Is there a gap in a qubit chain with the moves 001 ↔ 010 and 101 ↔ 110?

Each site of an infinite chain has the states |0⟩, |1⟩, and H = Σhᵢ, where hᵢ acts on 3 consecutive sites as P₁ + P₂ + P₃, with orthogonal projectors on
P₁: 3|001⟩ − 2|010⟩
P₂: |101⟩ − 2|110⟩
P₃: |011⟩
Bound Δ, the infimum of the positive spectrum over all finite defects and domain walls between zero-energy states.

All bounds are rounded outwards (lower ones down, upper ones up). The percentage width comes from the printed bounds, as does the percentage after “at least”, which is rounded down.

The moves conserve the count N(1). Up to period 3, the repeating patterns on which no term acts are 0 and 1.

Upper bounds. H maps a finite defect in such patterns only to other shapes and positions of it, and any positive level among these is at least Δ (z is the Bloch phase per step, tried at ±1). A search of hundreds of defects for low levels gave these examples:
- …111 0 111… only hops, in steps of 1. On it 5H = 10 − 2z − 2z⁻¹. At z = 1 this is 6/5.
- …000 1 000… only hops, in steps of 1. On it 13H = 13 − 6z − 6z⁻¹. At z = 1 this is 1/13.

On 4 sites, h₁+h₂ splits the strings on which it acts into connected classes:
0001 0010 0100: [[9,−6,0], [−6,13,−6], [0,−6,4]]/13, eigenvalues 0, 7/13, 19/13
0011 0101 0110: [[110,−30,0], [−30,33,−26], [0,−26,117]]/65, characteristic polynomial (x − 2)(65x² − 130x + 29), eigenvalues (65 − 6√65)/65, (65 + 6√65)/65, 2
0111: 1
1001 1010 1100: [[45,−30,0], [−30,33,−26], [0,−26,52]]/65, characteristic polynomial x(65x² − 130x + 61), eigenvalues 0, (65 − 2√65)/65, (65 + 2√65)/65
1011 1101 1110: [[6,−2,0], [−2,5,−2], [0,−2,4]]/5, eigenvalues 2/5, 1, 8/5

On 5 sites, h₁+h₂+h₃ has these lowest classes:
00001 00010 00100 01000: [[9,−6,0,0], [−6,13,−6,0], [0,−6,13,−6], [0,0,−6,4]]/13, characteristic polynomial x(x − 1)(169x² − 338x + 97), eigenvalues 0, (13 − 6√2)/13, 1, (13 + 6√2)/13
00011 00101 00110 01001 01010 01100: [[110,−30,0,0,0,0], [−30,78,−26,−30,0,0], [0,−26,162,0,−30,0], [0,−30,0,65,−30,0], [0,0,−30,−30,53,−26], [0,0,0,0,−26,117]]/65, eigenvalues 0.169, 0.815, 1.36, 1.92, …
10001 10010 10100 11000: [[45,−30,0,0], [−30,65,−30,0], [0,−30,33,−26], [0,0,−26,52]]/65, characteristic polynomial x(x − 1)(845x² − 1690x + 613), eigenvalues 0, (65 − 2√290)/65, 1, (65 + 2√290)/65
10011 10101 10110 11001 11010 11100: [[110,−30,0,0,0,0], [−30,46,−26,−26,0,0], [0,−26,130,0,−26,0], [0,−26,0,97,−30,0], [0,0,−26,−30,85,−26], [0,0,0,0,−26,52]]/65, eigenvalues 0.236, 0.568, 1.20, 1.74, …
10111 11011 11101 11110: [[6,−2,0,0], [−2,10,−2,0], [0,−2,5,−2], [0,0,−2,4]]/5, characteristic polynomial (x − 1)(25x³ − 100x² + 112x − 32), eigenvalues 0.439, 1, 1.28, 2.28

Lower bounds. Let εₘ be the least nonzero level of m consecutive terms with open ends. Terms more than 2 apart commute, so their products are ≥ 0, and ‖h‖ ≤ 1. Squaring the block and adding its translates, as Knabe did, then gives Δ ≥ (mεₘ − 2²)/(m − 2), which no length below makes positive. More flexibly, a semidefinite program makes Σᵢⱼhᵢhⱼ/(m − |i − j|) − γΣhᵢ/m + Y⊗1 − 1⊗Y ≥ 0 on the block, where Y acts on the excited states of m − 1 terms, within each class of strings that they connect. Over all translates Y cancels and only distant products are missing, so H² ≥ γH and Δ ≥ γ.
m | largest matrix | εₘ ≥ | in the class of | unknowns in Y | γ | seconds
3 | 6 | 0.1694 | 00011 | 19 | 0.0552 | 0.03
4 | 10 | 0.1336 | 000011 | 75 | 0.0769230 | 0.04
5 | 20 | 0.1151 | 0000011 | – | not run | <0.01
6 | 35 | 0.1044 | 00000011 | – | not run | 0.01
7 | 70 | 0.0976 | 000000011 | – | not run | 0.03
8 | 126 | 0.0931 | 0000000011 | – | not run | 0.06
9 | 252 | 0.0899 | 00000000011 | – | not run | 0.2

What mattered at m = 4. Each version of that inequality is limited by a worst block state (uncertified), whose products at distance 0, 1, … add up to about the best γ, in units of its energy. With Y = 0 it has 30, 41, 23, 6% of its energy on successive terms, whereas Y forces equal shares.
version | % of its energy in the leading parts of h | products by distance | γ
Y = 0 | P₁: 45, P₃: 43, P₂: 12 | 1.000, −0.990, −0.242, 0.0002 | none
no products beyond distance 2 | P₁: 100 | 1.0000, −0.9231, ≈0 | 0.0769230
full | P₁: 100 | 1.0000, −0.9231, ≈0, ≈0 | 0.0769230

So 0.0769230 ≤ Δ ≤ 1/13, a width of under 0.001% of the upper bound. The level ε₉ exceeds Δ by at least 16%.